The three lowest ³P° levels of Li⁺, with the repulsion screened at κ = 0.2

Two electrons move in continuous space around a fixed nucleus of charge 3. In atomic units,
H = p₁²/2 + p₂²/2 − 3/r₁ − 3/r₂ + exp(−0.2r₁₂)/r₁₂.
The ³P° sector has L = 1, odd parity and antisymmetry in the positions of 1 and 2. Its continuum starts at E∞ = −4.5, the 1s energy of Li²⁺. Enclose its lowest levels E₁ ≤ E₂ ≤ E₃, relative to the binding energies Bₖ = E∞ − Eₖ, taking the bound on E₄ from a homotopy.

Bounds and the final ranges are rounded outwards (lower ends down, upper ends up), but Ritz values along the path to the nearest. Gaps, shortfalls and margins come from the printed numbers, unless stated otherwise.

The start. Dropping exp(−0.2r₁₂)/r₁₂ leaves the hydrogenic H(0), whose lowest ³P° levels are at least −5.6250 (1s2p), −5.0000 (1s3p), −4.7813 (1s4p), −4.6800 (1s5p), −4.6250 (1s6p), −4.5919 (1s7p), −4.5704 (1s8p), −4.5556 (1s9p), −4.5450 (1s10p) and −4.5372 (1s11p).

The homotopy. H(t) = H(0) + t × exp(−0.2r₁₂)/r₁₂ increases with t, so a lower bound on a level holds for all later t. Each step picks a t at which level j is still under the known bound ρ on level j + 1, and bounds level j by Temple's inequality, Eⱼ ≥ ⟨H⟩ − σ²/(ρ − ⟨H⟩), for a function of 170 terms with variance σ². It starts from H(0)'s level 6, and rounds each bound down:
t | known | ⟨H(t)⟩ | σ² | new
1 | E₆ ≥ −4.5919 | −4.60702 | 1.39e-6 | E₅ ≥ −4.6072
1 | E₅ ≥ −4.6072 | −4.64687 | 6.33e-5 | E₄ ≥ −4.6485
So the index falls from 6 to 4, and that level's Ritz value at t = 1 is −4.6484.

The lowest Ritz values along the path, in the homotopy's space of 170 terms:
t | E₁ | E₂ | E₃ | E₄ | E₅
0 | −5.6250 | −5.0000 | −4.7813 | −4.6800 | −4.6250
0.25 | −5.5021 | −4.9579 | −4.7637 | −4.6714 | −4.6203
0.5 | −5.3880 | −4.9193 | −4.7474 | −4.6634 | −4.6157
0.75 | −5.2830 | −4.8842 | −4.7323 | −4.6557 | −4.6113
1 | −5.1877 | −4.8522 | −4.7183 | −4.6484 | −4.6070

Temple and Lehmann. Take the bound on E₄ as ρ = −4.6485. No level lies between E₃ and ρ, so (H − E₃)(H + 4.6485) ≥ 0. Any ψ with ⟨H⟩ < −4.6485 and variance σ² then gives E₃ ≥ ⟨H⟩ − σ²/(−4.6485 − ⟨H⟩). Temple's bound uses the third Rayleigh–Ritz function, and Lehmann's the function that maximizes the right-hand side, among
ψ = [w₂P(Ω) + w₁P(Ω − 2)] exp(−3r₁ − 0.85r₂) + w₂P(Ω − 2) exp(−4.5r₁ − 4.5r₂) − (1 ↔ 2),
where wⱼ = xⱼ + iyⱼ, and each P(n) is any polynomial of degree n in r₁, r₂, r₁₂ (absent for n < 0). The table gives the Ritz upper bound, that function's variance, the two lower bounds, and the gap from Lehmann to Ritz.
Ω | terms | Ritz | σ² | Temple | Lehmann | gap/B₃ | seconds
1 | 4 | −0.48 | 10.3 | – | – | – | 0.04
2 | 12 | −4.58 | 0.247 | – | – | – | 0.08
3 | 28 | −4.7038 | 0.0449 | −5.52 | −4.81 | 0.49 | 0.1
4 | 55 | −4.7169 | 0.00615 | −4.807 | −4.7215 | 0.021 | 0.4
5 | 96 | −4.71824 | 6.32e-4 | −4.7274 | −4.71863 | 0.0018 | 0.8
6 | 154 | −4.718336 | 4.42e-5 | −4.71897 | −4.718366 | 1.4e-4 | 2
Up to Ω = 2 the Ritz value exceeds −4.6485, so no lower bound is given. At Ω = 3, by the unrounded values, Lehmann gives up about 0.0017 in ⟨H⟩ to cut σ² from 0.0449 to 0.00562. Interval arithmetic certifies −4.718366 ≤ E₃ ≤ −4.718336, and the upper bound gives the scale B₃ ≈ 0.2183.

Where the slack in E₃ is. By quadrature, each range of the larger distance holds these shares of the Ritz function's probability and variance:
max(r₁, r₂) | probability at Ω = 5 | σ² at Ω = 3 | σ² at Ω = 5
below 0.2 | < 0.1% | 25.3% | 43.7%
0.2 to 1 | 1.3% | 48.7% | 31.0%
1 to 10 | 48.1% | 24.6% | 21.5%
10 to 20 | 50.6% | 1.4% | 3.7%
above 20 | < 0.1% | < 0.1% | 0.1%

Level 2. The lower bound on E₃, rounded down, now serves as ρ = −4.719, with
ψ = [w₂P(Ω) + w₁P(Ω − 2)] exp(−3r₁ − 1.1r₂) + w₂P(Ω − 2) exp(−4.5r₁ − 4.5r₂) − (1 ↔ 2).
Ω | terms | Ritz | σ² | Temple | Lehmann | gap/B₂ | seconds
1 | 4 | −4.723 | 0.132 | −38 | −5.22 | 1.4 | 0.02
2 | 12 | −4.837 | 0.0442 | −5.22 | −4.926 | 0.25 | 0.07
3 | 28 | −4.8510 | 0.00595 | −4.897 | −4.8555 | 0.013 | 0.2
4 | 55 | −4.85213 | 6.13e-4 | −4.8568 | −4.85269 | 0.0016 | 0.3
5 | 96 | −4.852205 | 3.73e-5 | −4.85249 | −4.852257 | 1.5e-4 | 0.8
6 | 154 | −4.8522079 | 2.06e-6 | −4.852224 | −4.8522134 | 1.6e-5 | 3
At Ω = 2, by the unrounded values, Lehmann gives up about 0.0059 in ⟨H⟩ to cut σ² from 0.0442 to 0.0106. So −4.8522134 ≤ E₂ ≤ −4.8522079, and the upper bound gives the scale B₂ ≈ 0.3522.

A certificate of 9 terms:
ψ = (1 − 0.37r₂ + 0.1r₁₂ + 0.13r₂² − 0.023r₁r₂ + 0.025r₁r₁₂ − 0.018r₁₂² − 0.058r₂³ − 0.00042r₁r₂r₁₂) w₂ exp(−3r₁ − 1.1r₂) − (1 ↔ 2)
has ⟨H⟩ ≈ −4.8504 and σ² ≈ 0.00238. Subtracting 0.00238/0.1314 gives E₂ ≥ −4.869, which is 0.048 B₂ short of the upper bound. Refitting without each term in turn, with unrounded coefficients, multiplies the shortfall by 9.1, 2.9, 2.7, 1.7, 1.1, 1.2, 2.3, 6.9, 1.0.

Uncertified moments of three trial functions for E₂, where a cusp is the mean logarithmic slope of ψ at contact:
function | Ritz, Ω = 2 | Lehmann, Ω = 2 | Ritz, Ω = 6
⟨r₁⟩ = ⟨r₂⟩ | 2.539 | 2.421 | 2.989
⟨r₁₂⟩ | 4.627 | 4.397 | 5.516
⟨1/r₁₂⟩ | 0.2936 | 0.3180 | 0.2456
cusp in r₁ (Kato's value: −3) | −3.011 | −3.000 | −3.000

Level 1. The lower bound on E₂, rounded down, now serves as ρ = −4.853, with
ψ = [w₂P(Ω) + w₁P(Ω − 2)] exp(−3r₁ − 1.7r₂) + w₂P(Ω − 2) exp(−4.5r₁ − 4.5r₂) − (1 ↔ 2).
Ω | terms | Ritz | σ² | Temple | Lehmann | gap/B₁ | seconds
0 | 1 | −5.03 | 0.275 | −6.6 | −6.6 | 2.3 | 0.02
1 | 4 | −5.164 | 0.0611 | −5.37 | −5.257 | 0.14 | 0.02
2 | 12 | −5.1857 | 0.0140 | −5.228 | −5.1907 | 0.0073 | 0.07
3 | 28 | −5.18755 | 0.00158 | −5.1923 | −5.18808 | 7.7e-4 | 0.2
4 | 55 | −5.187671 | 9.73e-5 | −5.18797 | −5.187738 | 9.7e-5 | 0.4
5 | 96 | −5.1876768 | 8.38e-6 | −5.187702 | −5.1876864 | 1.4e-5 | 2
6 | 154 | −5.18767712 | 6.295e-7 | −5.1876791 | −5.1876783 | 1.7e-6 | 2
At Ω = 2, by the unrounded values, Lehmann gives up about 0.0030 in ⟨H⟩ to cut σ² from 0.0140 to 0.00259. So −5.1876783 ≤ E₁ ≤ −5.18767712, and the upper bound gives the scale B₁ ≈ 0.6877.

A certificate of 8 terms:
ψ = (1 + 0.29r₂ + 0.19r₁₂ + 0.16r₂² − 0.12r₁r₂ + 0.12r₁r₁₂ − 0.031r₁₂² + 0.062r₂³) w₂ exp(−3r₁ − 1.7r₂) − (1 ↔ 2)
has ⟨H⟩ ≈ −5.18664 and σ² ≈ 0.00118. Subtracting 0.00118/0.33364 gives E₁ ≥ −5.1902, which is 0.0037 B₁ short of the upper bound. Refitted without each term in turn, the shortfall grows by factors of 50, 3.6, 8.7, 1.6, 3.5, 3.6, 2.8, 1.9.

What mattered for E₁. With the space at Ω = 5 restricted in one way at a time, the unrounded bounds lie this far from the unrounded Ritz value at Ω = 6, in units of B₁:
restriction | terms | Ritz above | Lehmann below
full space | 96 | 3.5e-7 | 1.3e-5
without exp(−4.5r₁ − 4.5r₂) | 76 | 1.6e-6 | 4.8e-5
no r₁₂ in P | 41 | 0.0020 | 0.029
even powers of r₁₂ in P | 60 | 1.4e-4 | 0.011
P linear in r₁₂ | 68 | 2.2e-5 | 0.0014
P quadratic in r₁₂ | 84 | 8.4e-7 | 7.0e-5
only the factor w₂ | 76 | 4.8e-7 | 1.9e-5

What the starting level buys:
start at t = 0 | steps in t | E₄ ≥ | margin over E₃'s upper bound, in B₃
E₄ ≥ −4.68 | none | −4.68 | 0.18
E₅ ≥ −4.625 | 1 | −4.6486 | 0.32
E₆ ≥ −4.5919 | 1, 1 | −4.6485 | 0.32
E₇ ≥ −4.5704 | 1, 1, 1 | −4.6485 | 0.32
E₈ ≥ −4.5556 | 1, 1, 1, 1 | −4.6485 | 0.32
E₉ ≥ −4.545 | 1, 1, 1, 1, 1 | −4.6485 | 0.32
E₁₀ ≥ −4.5372 | 1, 1, 1, 1, 1, 1 | −4.6485 | 0.32

What follows. One unit of energy is about 27.211 eV, and the approximate values come from the lower ends. The last 2 columns show how far each lower bound falls short of the best upper one, divided by that level's scale.
k | Bₖ | ≈ Bₖ in eV | H(0) | Lehmann
1 | 0.68767712 to 0.68767830 | 18.7 | 0.64 | 1.7e-6
2 | 0.3522079 to 0.3522134 | 9.58 | 0.42 | 1.6e-5
3 | 0.218336 to 0.218366 | 5.94 | 0.29 | 1.4e-4
The fourth ³P° level is bound by at most 0.15.